Bottom of the lowest band, from local energies, in a face-centred cubic lattice with space group F4̄3m

A particle in the infinite continuum has H = −∇² + V, where

V = −3 C₁ − 0.8 C₂
C₁ = sin x sin y sin z
C₂ = cos 3x cos y cos z + cyclic

Lengths are in units of a/2π and energies of (2πħ/a)²/2m, for a cube of side a. Reciprocal vectors G = (h, j, l) have integer entries that are all even or all odd, and |G|² = h² + j² + l². Bound the least energy E₀, which is measured from V's mean. “+ cyclic” adds the two images, under x → y → z → x, of all the terms before it in its sum.

Bounds are rounded outwards (lower ones down, upper ones up). Percentages come from the printed numbers.

Term by term V ≥ −(3×1 + 0.8×3) = −5.4, and subdividing the cell proves V ≥ v = −3.01. To improve on E₀ ≥ −3.01, write H = (∇ + ∇S)†·(∇ + ∇S) + ε, with S real and periodic. Here ε = V + ∇²S − |∇S|² is the local energy of exp(−S). The first term is nonnegative and annihilates exp(−S), so min ε ≤ E₀ ≤ max ε (Barta).

Build S from C₁ and C₂. Each symmetrized wave C below has −∇²C = tC, so its coefficient in ∇Cᵢ·∇Cⱼ is that in CᵢCⱼ times (tᵢ + tⱼ − t)/2.

wave | t | size at most
C₁ | 3 | 1
C₂ | 11 | 3
C₃ = cos 2x + cos 2y + cos 2z | 4 | 3
C₄ = cos(2x + 2y) + cos(2x − 2y) + cyclic | 8 | 6
C₅ = cos 2x cos 2y cos 2z | 12 | 1
C₆ = sin 2x sin 2y sin 2z | 12 | 1
C₇ = cos 4x cos 2y + cos 4x cos 2z + cyclic | 20 | 6
C₈ = cos 4x cos 2y cos 2z + cyclic | 24 | 3
C₉ = sin 4x sin 2y sin 2z + cyclic | 24 | 3
C₁₀ = cos(4x + 4y) + cos(4x − 4y) + cyclic | 32 | 6
C₁₁ = cos 6x + cos 6y + cos 6z | 36 | 3
C₁₂ = cos 4x cos 4y cos 2z + cyclic | 36 | 3
C₁₃ = cos 6x cos 2y + cos 6x cos 2z + cyclic | 40 | 6
C₁₄ = cos 6x cos 2y cos 2z + cyclic | 44 | 3

C₁² = 1/8 − (1/8) C₃ + (1/16) C₄ − (1/8) C₅, so |∇C₁|² = 3/8 − (1/8) C₃ − (1/16) C₄ + (3/8) C₅
C₁C₂ = −(3/8) C₆ + (1/8) C₉, so ∇C₁·∇C₂ = −(3/8) C₆ − (5/8) C₉
C₂² = 3/8 + (1/4) C₃ + (3/16) C₄ + (3/4) C₅ + (1/4) C₇ + (1/2) C₈ + (1/8) C₁₀ + (1/8) C₁₁ + (1/4) C₁₂ + (1/8) C₁₃ + (1/8) C₁₄, so |∇C₂|² = 33/8 + (9/4) C₃ + (21/16) C₄ + (15/4) C₅ + (1/4) C₇ − (1/2) C₈ − (5/8) C₁₀ − (7/8) C₁₁ − (7/4) C₁₂ − (9/8) C₁₃ − (11/8) C₁₄

For S = s₁C₁ + s₂C₂, ε has mean −0.375 s₁² − 4.125 s₂², and its terms include C₁ times −3 − 3 s₁ and C₂ times −0.8 − 11 s₂.

The coefficients −1 and −4/55 would make ∇²S cancel V. Tuned for a term-by-term estimate, S = −0.89 C₁ − 0.073 C₂ gives
ε = −0.319019625 − 0.33 C₁ + 0.003 C₂ + 0.08702225 C₃ + 0.0425119375 C₄ − 0.31702125 C₅ + 0.0487275 C₆ − 0.00133225 C₇ + 0.0026645 C₈ + 0.0812125 C₉ + 0.003330625 C₁₀ + 0.004662875 C₁₁ + 0.00932575 C₁₂ + 0.005995125 C₁₃ + 0.007327375 C₁₄.
The waves add up to at most 1.6005 in size, so E₀ ≥ −1.920.

Tuned for the true minimum, S = −0.81 C₁ − 0.067 C₂ gives
ε = −0.264554625 − 0.57 C₁ − 0.063 C₂ + 0.07191225 C₃ + 0.0351144375 C₄ − 0.26287125 C₅ + 0.0407025 C₆ − 0.00112225 C₇ + 0.0022445 C₈ + 0.0678375 C₉ + 0.002805625 C₁₀ + 0.003927875 C₁₁ + 0.00785575 C₁₂ + 0.005050125 C₁₃ + 0.006172375 C₁₄.
Subdivision proves −0.780 ≤ ε ≤ 0.58 everywhere.

Since min ε is concave in S, it can be maximized numerically, and then proved by subdivision. The listed waves join S in order of their terms' sizes in the last ε above. The shortfall is measured from the upper end of −0.4083 ≤ E₀ ≤ −0.4082, which Ritz's method and a Schur complement give in 784 fully symmetric functions (the ground state is positive, so it has that symmetry).

waves in S | rounded coefficients of C₁, C₂ | E₀ ≥ | relative shortfall | time
C₁ and C₂ | −0.81, −0.067 | −0.780 | 91% | 0.4 s
+ C₃, C₅ | −0.95, −0.066 | −0.566 | 39% | 4.5 s
+ C₄, C₆, C₉ | −0.97, −0.068 | −0.491 | 20% | 0.7 s
+ C₇, C₈, C₁₀, C₁₁, C₁₂, C₁₃, C₁₄ | −0.97, −0.070 | −0.474 | 16% | 1.0 s

Add one wave to C₁ and C₂ and optimize again, for six of the twelve others. C₃ with a rounded coefficient of 0.027 gives E₀ ≥ −0.694 (removing 23% of the shortfall), C₄ with 0.0082 gives −0.690 (24%), C₅ with −0.030 gives −0.566 (58%) and C₁₃ with −0.00036 gives −0.754 (7.0%). C₆ and C₉ each remove little or nothing.

Second-order perturbation theory gives −3²×(1/8)/3 − 0.8²×(3/8)/11 ≈ −0.3968, which is provably too high, by about 2.8% of |E₀|.